Rydberg blockade on a 27-site patch of the kagome lattice, at detuning Δ = 2

27 atoms sit on a triangular grid of spacing 1 (dots are empty):
 .   1   2   3   4   .
   .   5   .   6   .
 7   8   9  10  11  12
  13   .  14   .  15
16  17  18  19  20  21
   .  22   .  23   .
 .  24  25  26  27   .
A radius of 2.3 blockades 128 pairs. No such pair may be doubly excited. In units of half the Rabi frequency, H = −Σ σˣᵢ − Δk on the allowed configurations, where k counts excited atoms and Δ = 2. Bound the lowest energy E₀.

Bounds, including those on Hψ/ψ, ⟨k⟩ and the cliques' levels, are rounded outwards (lower ones down, upper ones up). Widths come from the printed bounds.

Keeping the blockade only inside the cliques {1,5,7,8,9}, {2,3,4,6,10}, {11,12,15,20,21}, {13,14,17,18,22}, {16,24}, {19,23,25,26,27} enlarges the space, which can only lower the energy. Each clique is then a superatom whose drive grows as √size, with lowest level −(2 + √(4 + 4×5))/2 > −3.45 and −(2 + √(4 + 4×2))/2 > −2.733, so E₀ ≥ −5×3.45 − 2.733 = −19.983.

Off-diagonal elements are ≤ 0, so E₀ ≥ min Hψ/ψ for any ψ > 0 (Barta). The N(k) configurations with k excitations leave at most F(k) atoms free to be excited. Take ψ = 0.74ᵏ. Then Hψ/ψ (last column) is lowest for an excited set that leaves the most free:
k | N | such a set | its free atoms | F | −k/0.74 − 2k − 0.74F ≥
0 | 1 | {} | {1…27} | 27 | −19.98
1 | 27 | {1} | {4,6,10…27} | 20 | −18.16
2 | 223 | {1,4} | {13…27} | 15 | −17.81
3 | 672 | {1,13,24} | {4,6,10,11,12,15,19,20,21,23,27} | 11 | −18.2
4 | 669 | {1,4,13,24} | {15,19,20,21,23,27} | 6 | −17.85
5 | 161 | {1,4,14,16,21} | {25,26} | 2 | −18.24
6 | 5 | {1,4,13,15,24,27} | {} | 0 | −20.11
So this ψ gives E₀ ≥ −20.11. From above, ψ = 0.8ᵏ weights the rows by N×0.64ᵏ ≈ 1, 17.3, 91.3, 176, 112, 17.3, 0.344. The unrounded weights give ⟨k⟩ ≥ 3.045, so E₀ ≤ −(2 + 2/0.8)⟨k⟩ ≤ −13.70.

Now let ψ be any function of k. Barta gives E₀ ≥ −18.17 if every ratio r(k) = ψ(k+1)/ψ(k) has F(k)r(k) ≤ 18.17 − 2k − k/r(k−1). Rounding each down:
  r(0) = 18.17/27 → 0.6729
  r(1) = (18.17 − 2 − 1/0.6729)/20 → 0.7341
  r(2) = (18.17 − 4 − 2/0.7341)/15 → 0.763
  r(3) = (18.17 − 6 − 3/0.763)/11 → 0.7489
  r(4) = (18.17 − 8 − 4/0.7489)/6 → 0.8048
  r(5) = (18.17 − 10 − 5/0.8048)/2 → 0.9786
and finally 18.17 − 12 − 6/0.9786 ≈ 0.039 ≥ 0. This is a tridiagonal eigenproblem with squared off-diagonals (k+1)F(k) = 27, 40, 45, 44, 30, 12. Rayleigh's upper bound replaces F(k) by its mean (k+1)N(k+1)/N(k), giving 27, 2²×223/27 ≈ 33.0, 3²×672/223 ≈ 27.1, 4²×669/672 ≈ 15.9, 5²×161/669 ≈ 6.02, 6²×5/161 ≈ 1.12.

Or each excited atom brings its own factor:
atoms | neighbours | factor | true occupation ≈
1, 4, 24, 27 | 1: {2,3,5,7,8,9} | 1.1 | 0.41
7, 12, 16, 21 | 7: {1,5,8,9,13,16,17} | 0.87 | 0.32
2, 3, 25, 26 | 2: {1,3,4,5,6,8,9,10} | 0.73 | 0.16
13, 15 | 13: {5,7,8,9,14,16,17,18,22} | 0.74 | 0.10
5, 6, 22, 23 | 5: {1,2,3,6…10,13,14} | 0.4 | 0.01
8, 11, 17, 20 | 8: {1,2,5,7,9,10,13,14,16,17,18} | 0.45 | 0.01
9, 10, 18, 19 | 9: {1,2,3,5,6,7,8,10,11,13,14,17,18,19} | 0.37 | 0.01
14 | 14: {5,6,8,9,10,11,13,15,17,18,19,20,22,23} | 1.16 | 0.58
Of the 1758 configurations, none is worse than the first of these three:
  {1,6,13,19,24} excited, none free: −10 − 2/1.1 − 1/0.4 − 1/0.74 − 1/0.37 ≥ −18.373
  {3,8,12,19,24} excited, none free: −10 − 1/0.73 − 1/0.45 − 1/0.87 − 1/0.37 − 1/1.1 ≥ −18.354
  {2,11,13,23,24} excited, none free: −10 − 1/0.73 − 1/0.45 − 1/0.74 − 1/0.4 − 1/1.1 ≥ −18.353
So E₀ ≥ −18.373, against −20.11 with one factor.

Barta's and Rayleigh's bounds, each optimized separately, with parameters counted after symmetry and widths relative to the 3.0422 that driving provably gains below −12:
  ψ(k), from the two tridiagonal eigenvalues (6 parameters): [−18.1666, −13.9350], 139%
  a factor per excited atom (8 parameters): [−18.3424, −14.7253], 119%
  × a function of k (13 parameters): [−16.7209, −14.7551], 65%
  × a factor per free atom (21 parameters): [−15.6916, −14.8715], 27%
  × pair factors at distance 2 in the blockade graph (59 parameters, 0.6 s): [−15.4017, −14.9065], 16%
  eigenvector (all 1758 configurations): [−15.0423, −15.0422]

Elsewhere ψ(k) gives [−5.17, −4.71] at Δ = −4, [−11.48, −9.11] at Δ = 0 and [−120.61, −120.05] at Δ = 20. For large Δ the ends approach −6Δ − 12/Δ and −6Δ − 1.12/Δ.